Two-electron density-matrix bounds for FSiC⁻, (8e, 8o)

The model geometry is Cs, with these bond lengths in Å: Si–C 1.71; Si–F 1.69. Angle: F–Si–C 143°. H is the Coulomb Hamiltonian of 8 electrons in the 8 natural orbitals of a ¹A′ CASSCF/cc-pVDZ solution, with 11 inner orbitals (9 a′, 2 a″) kept full. This finite model is defined by its integrals in double precision, and its lower bounds say nothing about the continuum.

Orbitals (Cs labels; main atomic weights; outer means beyond the valence shells):
1 (a′): σ(Si–F); F 2p 72%, Si 3p 10%
2 (a′): mixed; C 2p 66%, Si 3p 15%
3 (a″): π(Si–C); C 2p 50%, Si 3p 48%
4 (a′): mixed; Si 3p 33%, Si 3s 26%, C 2p 26%
5 (a′): mixed; C 2p 59%, Si 3p 21%
6 (a″): π*(Si–C); Si 3p 49%, C 2p 49%
7 (a′): σ*(Si–C, Si–F); Si 3p 35%, C 2p 30%, Si 3s 21%
8 (a′): partly outer

The determinant Φ with occupations |22220000⟩ lies at −426.0721 hartree. E is H's lowest singlet eigenvalue, in millihartree (mEh) from there, and −E will be called the correlation energy. How closely does each positivity condition bound E, and what does it forbid?

Energy bounds are rounded outwards (lower ones down, upper ones up). The gaps and percentages that follow come from the printed numbers, and are rounded down where marked ≥.

⟨H⟩ is linear in the one- and two-electron density matrices (the moments), so its minimum under conditions that every state obeys is a lower bound, here certified in interval arithmetic. The minimizing moments are called the optimum. With annihilators a, occupations n = a†a and their total N, ⟨B†B⟩ ≥ 0 for any linear combination B of monomials aa (D), a†a† (Q) or a†a (G). For aaa (T1) or a†aa (T2), the three-electron terms cancel in ⟨B†B + BB†⟩ ≥ 0. The moments are spin-invariant, and obey the sum rules ⟨X(N − 8)⟩ = ⟨XS_z⟩ = 0 for X = 1 or a†a. So the 8 electrons form 10 singlet and 18 triplet pairs, as do the 8 holes. The 616 distinct moments fill blocks of these sizes.
operators | A′ | A″
D, Q, spin 0 | 24 | 12
D, Q, spin 1 | 16 | 12
G, spin 0 | 40 | 24
G, spin 1 | 40 | 24
T1, spin 1/2 | 94 | 74
T1, spin 3/2 | 26 | 30
T2, spin 1/2 | 288 | 224
T2, spin 3/2 | 120 | 104

H couples Φ by V = 125 mEh to a function with occupations |22202000⟩ that lies Δ = 402 above it, so those two alone reach about Δ/2 − √(V² + Δ²/4) = −36. Full CI (924 ¹A′ functions) gives a state Ψ with the leading weights |22220000⟩ 0.847, |22202000⟩ 0.042, |22111100⟩ 0.030, |22020200⟩ 0.022, |21120110⟩ 0.014, |20220020⟩ 0.0095 and occupations 1.986, 1.945, 1.888, 1.852, 0.149, 0.112, 0.057, 0.011. Ψ proves E ≤ −139.225 and is numerically exact, so a lower bound's gap to that is its own slack. Among cheaper upper bounds, CISD (87 functions) gives −122.5, CISDT (299 functions) gives −124.3 and CISDTQ (625 functions) gives −138.27.

In the ladder, Pauli caps each spin orbital at one electron. An eigenvalue is the least value of a condition's mean square over B with coefficients of norm 1, and the last column has those below −10⁻⁵ of the next two conditions, at each optimum.
conditions | E ≥ | gap | gap over −E | seconds | eigenvalues
D | −5575 | 5435.775 | 3904% | 0.2 | Q −3.0, G −12
D+Pauli | −3174 | 3034.775 | 2180% | 0.2 | Q −1.0, G −6.0
DQ | −757 | 617.775 | 444% | 0.2 | G −1.7, T1 −0.41
DG | −159.6 | 20.375 | 15% | 0.3 | Q −0.10, T1 −0.10
DQG | −153.35 | 14.125 | 10% | 0.4 | T1 −0.019, T2 −0.027
DQG+T1 | −145.71 | 6.485 | 4.7% | 0.6 | T2 −0.0086
DQG+T2 | −140.565 | 1.340 | 0.96% | 4.0 | T1 −0.00002
DQG+T1+T2 | −140.565 | 1.340 | 0.96% | 4.6 | –

D alone lets orbital 1 [σ(Si–F)] hold 3.79 electrons, and Pauli closes 44% of the D gap.

The D+Pauli optimum violates Q, for example on orbital 1 [σ(Si–F)]. For B = a†₁↑a†₁↓, B†B = (1−n₁↑)(1−n₁↓) = 1 − n₁↑ − n₁↓ + n₁↑n₁↓ has the mean 0.006 in Ψ, but −0.967 in that optimum. In all, Q closes 80% of the D+Pauli gap. Imposing this inequality alone gives E ≥ −2630, or 23% of the gain from Q.

The DQ optimum violates G, for example on orbitals 2 [mixed], 3 [π(Si–C)], 4, 5 [mixed], 6 [π*(Si–C)] and 7 [σ*(Si–C, Si–F)]. Take B₁ = a†₅↓a₄↓, B₂ = a†₃↓a₆↓ and B₃ = a†₂↑a₇↑.
rounded mean of | Ψ | DQ
B₁†B₁ = n₄↓(1−n₅↓) = n₄↓ − n₄↓n₅↓ | 0.916 | 0.706
B₂†B₂ = (1−n₃↓)n₆↓ = n₆↓ − n₃↓n₆↓ | 0.046 | 0.261
B₃†B₃ = (1−n₂↑)n₇↑ = n₇↑ − n₂↑n₇↑ | 0.023 | 0.240
B₁†B₂ = a†₄↓a₅↓a†₃↓a₆↓ = −a†₃↓a†₄↓a₆↓a₅↓ | 0.033 | 0.446
B₁†B₃ = a†₄↓a₅↓a†₂↑a₇↑ = −a†₂↑a†₄↓a₇↑a₅↓ | −0.054 | −0.359
B₂†B₃ = a†₆↓a₃↓a†₂↑a₇↑ = −a†₂↑a†₆↓a₇↑a₃↓ | −0.014 | 0.087
For B = B₁ − B₂ + B₃, the last column gives ⟨B†B⟩ = 0.706 + 0.261 + 0.240 − 2×0.446 − 2×0.359 − 2×0.087 = −0.577, against 0.839 in Ψ. In all, G closes 98% of the DQ gap. Imposing this 3×3 block alone gives E ≥ −749, or 1.3% of the gain from G. All of G on these 6 orbitals gives E ≥ −388, or 61% of that gain.

The DG optimum violates Q, for example on orbitals 2, 4, 5 [mixed]. Take B₁ = a†₅↑a†₅↓, B₂ = a†₄↑a†₄↓ and B₃ = a†₂↑a†₂↓.
rounded mean of | Ψ | DG
B₁†B₁ = (1−n₅↑)(1−n₅↓) = 1 − n₅↑ − n₅↓ + n₅↑n₅↓ | 0.904 | 0.882
B₂†B₂ = (1−n₄↑)(1−n₄↓) = 1 − n₄↑ − n₄↓ + n₄↑n₄↓ | 0.053 | 0.051
B₃†B₃ = (1−n₂↑)(1−n₂↓) = 1 − n₂↑ − n₂↓ + n₂↑n₂↓ | 0.014 | 0.021
B₁†B₂ = a₅↓a₅↑a†₄↑a†₄↓ = a†₄↑a†₄↓a₅↓a₅↑ | −0.208 | −0.237
B₁†B₃ = a₅↓a₅↑a†₂↑a†₂↓ = a†₂↑a†₂↓a₅↓a₅↑ | −0.025 | −0.112
B₂†B₃ = a₄↓a₄↑a†₂↑a†₂↓ = a†₂↑a†₂↓a₄↓a₄↑ | 0.008 | −0.010
For B = B₁ + 2B₂ + 2B₃, the last column gives ⟨B†B⟩ = 0.882 + 4×0.051 + 4×0.021 − 4×0.237 − 4×0.112 − 8×0.010 = −0.306, against 0.304 in Ψ. In all, Q closes 31% of the DG gap. Imposing this 3×3 block alone gives E ≥ −158.45, or 18% of the gain from Q. All of Q on these 3 orbitals gives E ≥ −158.44, or 19% of that gain.

The DQG optimum violates T1, for example on orbitals 4, 5 [mixed] and 6 [π*(Si–C)]. Take B₁ = a₆↓a₆↑a₄↑ and B₂ = a₅↓a₅↑a₄↑ (braces are anticommutators).
rounded mean of | Ψ | DQG
{B₁†, B₁} = n₄↑n₆↑n₆↓ + (1−n₄↑)(1−n₆↑)(1−n₆↓) = 1 − n₄↑ − n₆↑ − n₆↓ + n₄↑n₆↑ + n₄↑n₆↓ + n₆↑n₆↓ | 0.073 | 0.071
{B₂†, B₂} = n₄↑n₅↑n₅↓ + (1−n₄↑)(1−n₅↑)(1−n₅↓) | 0.007 | −0.002
{B₁†, B₂} = [n₄↑ + (1−n₄↑)]a†₆↑a†₆↓a₅↓a₅↑ = a†₆↑a†₆↓a₅↓a₅↑ | 0.018 | 0.020
The last column's −0.002 for B₂ is already impossible, and the cross term makes it worse. For B = B₁ − 3B₂, ⟨B†B + BB†⟩ = 0.071 − 9×0.002 − 6×0.020 = −0.067, against 0.028 in Ψ. In all, T1 closes 54% of the DQG gap. Imposing this 2×2 block alone gives E ≥ −153.28, or 0.9% of the gain from T1. All of T1 on these 3 orbitals gives E ≥ −153.07, or 3.7% of that gain.

The DQG optimum violates T2, for example on orbitals 3 [π(Si–C)], 4, 5 [mixed] and 6 [π*(Si–C)]. Take B₁ = a†₅↓a₆↑a₄↑ and B₂ = a†₄↓a₄↑a₃↑.
rounded mean of | Ψ | DQG
{B₁†, B₁} = n₄↑(1−n₅↓)n₆↑ + (1−n₄↑)n₅↓(1−n₆↑) = n₅↓ − n₄↑n₅↓ + n₄↑n₆↑ − n₅↓n₆↑ | 0.077 | 0.079
{B₂†, B₂} = n₃↑n₄↑(1−n₄↓) + (1−n₃↑)(1−n₄↑)n₄↓ | 0.007 | −0.002
{B₁†, B₂} = −[n₄↑ + (1−n₄↑)]a†₄↓a†₆↑a₅↓a₃↑ = −a†₄↓a†₆↑a₅↓a₃↑ | −0.015 | −0.022
The last column's −0.002 for B₂ is already impossible, and the cross term makes it worse. For B = B₁ + 3B₂, ⟨B†B + BB†⟩ = 0.079 − 9×0.002 − 6×0.022 = −0.071, against 0.050 in Ψ. In all, T2 closes 91% of the DQG gap. Imposing this 2×2 block alone gives E ≥ −152.80, or 4.3% of the gain from T2. All of T2 on these 4 orbitals gives E ≥ −152.23, or 8.8% of that gain.

The DQG+T1 optimum violates T2, for example on orbitals 2 [mixed], 3 [π(Si–C)], 4 [mixed] and 6 [π*(Si–C)]. Take B₁ = a†₆↓a₆↑a₃↑, B₂ = a†₂↓a₃↑a₂↑ and B₃ = a†₄↓a₄↑a₃↑.
rounded mean of | Ψ | DQG+T1
{B₁†, B₁} = n₃↑n₆↑(1−n₆↓) + (1−n₃↑)(1−n₆↑)n₆↓ = n₆↓ + n₃↑n₆↑ − n₃↑n₆↓ − n₆↑n₆↓ | 0.0125 | 0.0134
{B₂†, B₂} = n₂↑(1−n₂↓)n₃↑ + (1−n₂↑)n₂↓(1−n₃↑) | 0.0079 | 0.0076
{B₃†, B₃} = n₃↑n₄↑(1−n₄↓) + (1−n₃↑)(1−n₄↑)n₄↓ | 0.0070 | 0.0059
{B₁†, B₂} = −[n₃↑ + (1−n₃↑)]a†₂↓a†₆↑a₆↓a₂↑ = −a†₂↓a†₆↑a₆↓a₂↑ | −0.0027 | −0.0039
{B₁†, B₃} = [n₃↑ + (1−n₃↑)]a†₄↓a†₆↑a₆↓a₄↑ = a†₄↓a†₆↑a₆↓a₄↑ | 0.0040 | 0.0059
{B₂†, B₃} = −[n₃↑ + (1−n₃↑)]a†₂↑a†₄↓a₄↑a₂↓ = −a†₂↑a†₄↓a₄↑a₂↓ | 0.0028 | 0.0042
For B = 2B₁ + 2B₂ − 3B₃, the last column gives ⟨B†B + BB†⟩ = 4×0.0134 + 4×0.0076 + 9×0.0059 − 8×0.0039 − 12×0.0059 − 12×0.0042 = −0.0153, against 0.0414 in Ψ. In all, T2 closes 79% of the DQG+T1 gap. Imposing this 3×3 block alone gives E ≥ −145.67, or 0.8% of the gain from T2. All of T2 on these 4 orbitals gives E ≥ −145.67, or 0.8% of that gain.

The optima's moments, here and above, are uncertified. In this selection, n with no arrow counts both spins, and S is an orbital's spin.
rounded mean of | Ψ | DQG+T1+T2 | DQG+T1 | DQG | DQ
n₁ | 1.986 | 1.986 | 1.985 | 1.984 | 1.879
n₂ | 1.945 | 1.943 | 1.936 | 1.931 | 1.472
n₃ | 1.888 | 1.883 | 1.871 | 1.861 | 1.478
n₄ | 1.852 | 1.850 | 1.844 | 1.837 | 1.481
n₅ | 0.149 | 0.152 | 0.167 | 0.179 | 0.574
n₆ | 0.112 | 0.116 | 0.120 | 0.126 | 0.522
n₇ | 0.057 | 0.059 | 0.065 | 0.069 | 0.521
n₈ | 0.011 | 0.011 | 0.011 | 0.012 | 0.072
a†₅↑a†₅↓a₄↓a₄↑ | −0.208 | −0.208 | −0.212 | −0.227 | −0.408
a†₆↑a†₆↓a₃↓a₃↑ | −0.157 | −0.160 | −0.163 | −0.164 | −0.380
a†₇↑a†₇↓a₂↓a₂↑ | −0.107 | −0.109 | −0.117 | −0.128 | −0.304
S₅·S₆ | −0.020 | −0.022 | −0.025 | −0.028 | 0.050
S₃·S₄ | −0.020 | −0.022 | −0.025 | −0.024 | 0.053

So −140.565 ≤ E ≤ −139.225. CISD provably holds at least 122.5/153.35 ≥ 79.8% of the correlation energy by DQG, and 122.5/140.565 ≥ 87.1% by DQG+T1+T2.